Two coupled potential curves

(a) A particle on the line with two internal states has H = −d²/dx² + [[V₁, C], [C, V₂]] (ħ²/2m = 1), with V₁ = x² + 2x, V₂ = 9x² − x and C = 5. Enclose its lowest energy E₀.
(b) As in (a), with V₁ = x² + 4x.

Bounds are rounded outwards (lower ones down, upper ones up). Gaps and percentages come from the rounded numbers as printed.

(a) Each channel obeys −d²/dx² ≥ W′ − W² with a W of its own. So with Uᵢ = Vᵢ + Wᵢ′ − Wᵢ², H ≥ E if U₁ > E and (U₁ − E)(U₂ − E) ≥ C² everywhere.

The uncoupled oscillators' W₁ = x + 1 and W₂ = 3x − 1/6 give the constants 0 and 107/36, so E₀ ≥ 107/72 − √((107/72)² + 25) > −3.74.

Take W₁ = 7x/8 + 1/4 and W₂ = 23x/8 + 3/16, and E = −10/3. Then
  U₁ − E = 15x²/64 + 25x/16 + 199/48 = (15/64)(x + 10/3)² + 37/24
  U₂ − E = 47x²/64 − 133x/64 + 4741/768
  (U₁ − E)(U₂ − E) − C² = 705x⁴/4096 + 2705x³/4096 + 61163x²/49152 + 4219x/4096 + 21859/36864 = (x + 2/3)²[(705/4096)(x + 353/282)² + 11611/36096] + (1/512)(x + 461/36)² + 6539/663552
so E₀ ≥ −10/3 > −3.34.

Upper bound. Put exp(−a(x − bᵢ)²/2) in channel i, with overlap exp(−a(b₁ − b₂)²/4). For a = 5/3, b₁ = −1/3 and b₂ = 0, the channels' energies are 5/6 + 3/10 − 5/9 = 26/45 and 5/6 + 27/10 = 53/15, and their coupling is 5e^(−5/108). So E₀ ≤ 37/18 − √((133/90)² + 25e^(−5/54)) < −2.94.

So −3.34 ≤ E₀ ≤ −2.94, a gap of 21% of the height above the lower adiabatic curve's minimum (1.89). Numerically (uncertified) E₀ ≈ −3.121. On the same scale the lower bounds −3.74 and −3.34 miss it by 33% and 12%, and the upper by 9.6%.

(b) The uncoupled oscillators' W₁ = x + 2 and W₂ = 3x − 1/6 give the constants −3 and 107/36, so E₀ ≥ −1/72 − √((215/72)² + 25) > −5.84.

Take W₁ = W₂ = x/2 + 1/2, and E = −5. Then
  U₁ − E = 3x²/4 + 7x/2 + 21/4 = (3/4)(x + 7/3)² + 7/6
  U₂ − E = 35x²/4 − 3x/2 + 21/4
  (U₁ − E)(U₂ − E) − C² = 105x⁴/16 + 59x³/2 + 357x²/8 + 21x/2 + 41/16 = (105/16)x²(x + 236/105)² + (441/41)(x + 41/84)² + 24677x²/34440
so E₀ ≥ −5.

Take W₁ = 3x/4 + 1 and W₂ = 2x + 1/2, and E = −22/5. Then
  U₁ − E = 7x²/16 + 5x/2 + 83/20 = (7/16)(x + 20/7)² + 81/140
  U₂ − E = 5x² − 3x + 123/20
  (U₁ − E)(U₂ − E) − C² = 35x⁴/16 + 179x³/16 + 5101x²/320 + 117x/40 + 209/400 = (x + 5/2)²[(5/6)(x + 3/20)² + 65x²/48] + (x + 203/320)² + 59/20480
so E₀ ≥ −22/5 = −4.4.

For a = 1, b₁ = −3/2 and b₂ = −1/2, the channels' energies are 1/2 + 1/2 − 15/4 = −11/4 and 1/2 + 9/2 + 11/4 = 31/4, and their coupling is 5e^(−1/4). So E₀ ≤ 5/2 − √((21/4)² + 25e^(−1/2)) < −4.03.

So −4.40 ≤ E₀ ≤ −4.03, a gap of 37% of the height above the lower adiabatic curve's minimum (1.00). Numerically (uncertified) E₀ ≈ −4.139. On the same scale the lower bounds −5.84, −5.00 and −4.40 miss it by 170%, 86% and 26%, and the upper by 11%.